Weighted Anderson clusters for the spin-1 Heisenberg chain with four-spin exchange

Each site n ∈ ℤ has a spin Sₙ of length 1 (ħ = 1), and

H = Σₙ [Sₙ·Sₙ₊₁ − 0.5 (Sₙ·Sₙ₊₁)(Sₙ₊₂·Sₙ₊₃)].

Bound the ground-state energy per site, e, by sharing each coupling among its copies in a finite cluster, equally and then optimally.

Gaps come from the printed, rounded bounds.

If the translates of K add up to H, then e is at least K's lowest level. All bounds are verified and rounded outwards. On S₁…S₄, equal shares give

K = (1/3) (S₁·S₂ + S₂·S₃ + S₃·S₄) − (1/2) (S₁·S₂)(S₃·S₄).

For total spin 0, with S₁ + S₂ of length 0, 1 or 2, the matrix is [[−10/3, 2√3/9, 0], [2√3/9, −4/3, √15/18], [0, √15/18, −1/3]]. The sectors of K begin at −3.4054 for total spin 0 (3 multiplets), −2.311 for 1 (6), −1.173 for 2 (6), −0.039 for 3 (3) and 0.5 for 4 (1). The lowest is a root of 36λ³ + 180λ² + 209λ + 46. So e ≥ −3.406.

The lowest multiplet has ⟨S₁·S₂⟩ = −1.97, ⟨S₂·S₃⟩ = −0.44 and ⟨S₃·S₄⟩ = −1.97. To first order, moving part of a positive coupling to a copy with a higher mean raises the level. Optimizing and rounding gives

K = S₂·S₃ − 0.5 (S₁·S₂)(S₃·S₄).

For total spin 0, with S₁ + S₂ of length 0, 1 or 2, the matrix is [[−2, 2√3/3, 0], [2√3/3, −1, √15/6], [0, √15/6, −2]]. The sectors of K begin at −(3 + 2√2)/2 ≈ −2.9142 for total spin 0, −2.5 for 1, −1.863 for 2, −1.118 for 3 and 0.5 for 4. So e ≥ −2.915. This cluster's −2.896 in the table below uses the shares before rounding.

Matrix-product states of bond dimension χ give e ≤ −2.271 (χ = 2), −2.361 (χ = 4), −2.426 (χ = 8) and −2.429 (χ = 16 to 48). The table has each cluster's lower bound with equal shares, that level's total spin, and the bound with optimized shares. A gap is the distance to −2.429 as a fraction of |e| ≈ 2.429.

cluster | states | equal shares | total spin | gap | optimized | gap | time
S₁…S₄ | 81 | −3.406 | 0 | 40% | −2.896 | 19% | 0.03 s
S₁…S₅ | 243 | −2.593 | 1 | 6.8% | −2.578 | 6.1% | 0.04 s
S₁…S₆ | 729 | −2.739 | 0 | 13% | −2.573 | 5.9% | 0.1 s
S₁…S₇ | 2187 | −2.534 | 1 | 4.3% | −2.499 | 2.9% | 0.2 s
S₁…S₈ | 6561 | −2.596 | 0 | 6.9% | −2.497 | 2.8% | 0.6 s
S₁…S₉ | 19683 | −2.507 | 1 | 3.2% | −2.468 | 1.6% | 2 s

So −2.468 ≤ e ≤ −2.429. The lower bound comes from the row S₁…S₉, whose shares are listed below. Optimized, S₁…S₇ already beats the −2.507 of nine spins with equal shares. On S₁…S₇ optimizing gains 0.035. With the rest kept equal, reweighting Sₙ·Sₙ₊₁ alone recovers 98% of the unrounded gain; (Sₙ·Sₙ₊₁)(Sₙ₊₂·Sₙ₊₃) alone, 75% (separate gains need not add up).

On S₁…S₉, the rounded shares below, listed from left to right, prove e ≥ −2.468. At the optimum, some state of the lowest level gives all copies of a term one mean. The means are uncertified.

term | copies' means at equal shares | new shares | common mean at the optimum | trial state
Sₙ·Sₙ₊₁ | −1.63, −1.21, −1.49, −1.33, −1.33, −1.49, −1.21, −1.63 | −0.02, 0.1, 0.15, 0.27, 0.27, 0.15, 0.1, −0.02 | −1.397 | −1.393
(Sₙ·Sₙ₊₁)(Sₙ₊₂·Sₙ₊₃) | 2.56, 1.84, 2.15, 2.15, 1.84, 2.56 | −0.08, −0.08, −0.09, −0.09, −0.08, −0.08 | 2.142 | 2.073

Periodic rings have the uncertified energies per site −2.4946 for 8 sites (below [−2.468, −2.429]), −2.3662 for 9 (above) and −2.4647 for 10 (inside).

With coupling J on (Sₙ·Sₙ₊₁)(Sₙ₊₂·Sₙ₊₃), the cluster S₁…S₄ has these rounded best shares. The upper bounds use χ ≤ 16.

J | equal-share bound | shares of Sₙ·Sₙ₊₁ | e ≥ | e ≤
−0.25 | −2.444 | 0.1, 0.8, 0.1 | −2.199 | −1.912
−0.75 | −4.387 | 0, 1, 0 | −3.639 | −2.948
−1 | −5.376 | −0.1, 1.2, −0.1 | −4.362 | −3.469
−1.5 | −7.363 | −0.25, 1.5, −0.25 | −5.853 | −4.512